An acceptor in a spherical valence band in an exchange field

The Luttinger parameters are γ₁ = 1 and γ₂ = γ₃ = 0.4. With spin-3/2 matrices J, in effective atomic units, H = p² − 0.4(p·J)² − J_z − 1/r. Enclose E, the lowest level with F_z = L_z + J_z = 3/2 and odd parity, in the 3D continuum.

Bounds are rounded outwards (lower ones down, upper ones up), and each ε up to which W ≥ 0 is proved is rounded down. Gaps and percentages come from the printed numbers.

The bands' inverse masses are 0.2 and 1.8. At p = 0 the states J_z = 3/2, 1/2, −1/2, −3/2 have energies −1.5, −0.5, 0.5 and 1.5, so the lowest edge is E₀ = −1.5. The kinetic energy is ½p·Gp for a 12×12 matrix G, whose symmetric choice has eigenvalues −0.6 (×4), 1.4 (×6) and 3 (×2). The momenta commute, so 0.8iε_abc J_c can be added to G_ab for free, which makes them 0.2 (×10) and 5 (×2).

The kinetic energy is at least 0.1p², and the sector's lowest Coulomb level has n = 2, so E ≥ −1/(2·0.2·2²) − 1.5 ≥ −2.1250. From above, the trial function r e^(−λr) with nℓ, m, spin = 2p, 0, 3/2 has ⟨H⟩ = 0.34λ² − 0.5λ − 1.5, and λ = 0.74 gives E ≤ −1.6838.

To prove E ≥ ε, show that H − ε has no negative eigenvalue. For a share t of the kinetic energy, write H − ε = [t(p² + λ²)/2 − 1/r] + W. The bracket is diagonal in the Sturmians, which are Coulomb functions with the common exponent λ and ⟨1/r⟩ = 1. Its entries are tλn − 1, with n = radial nodes + ℓ + 1, so only the first few are negative. W is a sum of squares ‖Xψ‖². Projecting each Xψ on a few Sturmians can only lower it, and leaves a finite matrix (Bazley–Fox).

Now every square is projected on n ≤ N + 1 and ℓ ≤ max ℓ + 1. The upper bound is Rayleigh–Ritz's on n ≤ N, with its own λ, and both are checked in interval arithmetic.
N | max ℓ | functions | λ | t | lower | upper | gap/binding | seconds, given λ
2 | 1 | 2 | 2.2 | 0.19 | −1.969 | −1.69 | 0.76 | 0.03
3 | 2 | 4 | 2 | 0.198 | −1.897 | −1.71 | 0.51 | 0.04
4 | 3 | 10 | 2 | 0.189 | −1.8789 | −1.844 | 0.094 | 0.04
6 | 5 | 26 | 2 | 0.185 | −1.87037 | −1.8662 | 0.011 | 0.05
8 | 6 | 46 | 2 | 0.184 | −1.86962 | −1.86874 | 0.0024 | 0.06
11 | 7 | 92 | 2 | 0.18 | −1.869449 | −1.869328 | 3.3e-4 | 0.07
15 | 8 | 148 | 2 | 0.18 | −1.869404 | −1.869378 | 7.0e-5 | 0.09
21 | 9 | 280 | 2 | 0.18 | −1.8693927 | −1.8693888 | 1.1e-5 | 0.2
29 | 11 | 496 | 2 | 0.184 | −1.86939025 | −1.86938963 | 1.7e-6 | 0.7
34 | 13 | 690 | 2 | 0.184 | −1.86938995 | −1.86938965 | 8.1e-7 | 2
The binding energy obeys 0.36938965 ≤ E₀ − E ≤ 0.36938995, and relative gaps use its lower end. The earlier lower bound falls short of the best upper one by 69% (heaviest mass).

At N = 21 and ε = −1.8693927, W = ½p·(G − 0.18)p + diag(0.0093927, 1.0093927, 2.0093927, 3.0093927).

Keeping only the lowest angular momenta, at N = 21 and the same λ, with t searched afresh:
max ℓ | its weight in ψ at N = 34 (uncertified) | lower | upper
1 | 0.8464 | −1.98 | −1.71
3 | 0.1471 | −1.8743 | −1.8604
5 | 0.0063 | −1.86952 | −1.86913
7 | 1.7e-4 | −1.8693953 | −1.8693832

At N = 21 and λ = 2, a small t leaves more Sturmians with tλn < 1, and a large t makes W ≥ 0 fail sooner:
t | 1/(tλ) | W ≥ 0 is proved up to ε = | lower
0.02 | 25.0 | −1.5400 | none found
0.04 | 12.5 | −1.5800 | −1.869415
0.1 | 5.00 | −1.7000 | −1.869402
0.18 | 2.78 | −1.8600 | −1.8693927

The best Ritz function's moments (uncertified), with the first trial's in brackets, are ⟨1/r⟩ ≈ 0.900 (0.370), ⟨r⟩ ≈ 1.50 (3.38), ⟨p²⟩ ≈ 3.90 (0.548), ⟨J_z⟩ ≈ 1.42 (1.50) and ⟨J_z²⟩ ≈ 2.10 (2.25).

Other levels, bounded the same way:
sector | level | lower | upper | level − E ≥ | ≤
F_z = 3/2, even | 1 | −2.55222 | −2.55202 | −0.68284 | −0.68263
F_z = 1/2, even | 1 | −1.87808 | −1.87738 | −0.00870 | −0.00799
F_z = 1/2, odd | 1 | −1.66015 | −1.66014 | 0.20923 | 0.20925

The sector's lowest level of H + gJ_z is concave in g, and its slope is the mean ⟨J_z⟩. So the chords between lower bounds at ±g and E ≤ −1.86938965 enclose that mean.
g | lower at g | lower at −g | mean ≥ | ≤
0.3 | −1.44870978 | −2.29882840 | 1.402 | 1.432
0.03 | −1.82685213 | −1.91201276 | 1.4179 | 1.4208
0.003 | −1.86513227 | −1.87364851 | 1.41912 | 1.41962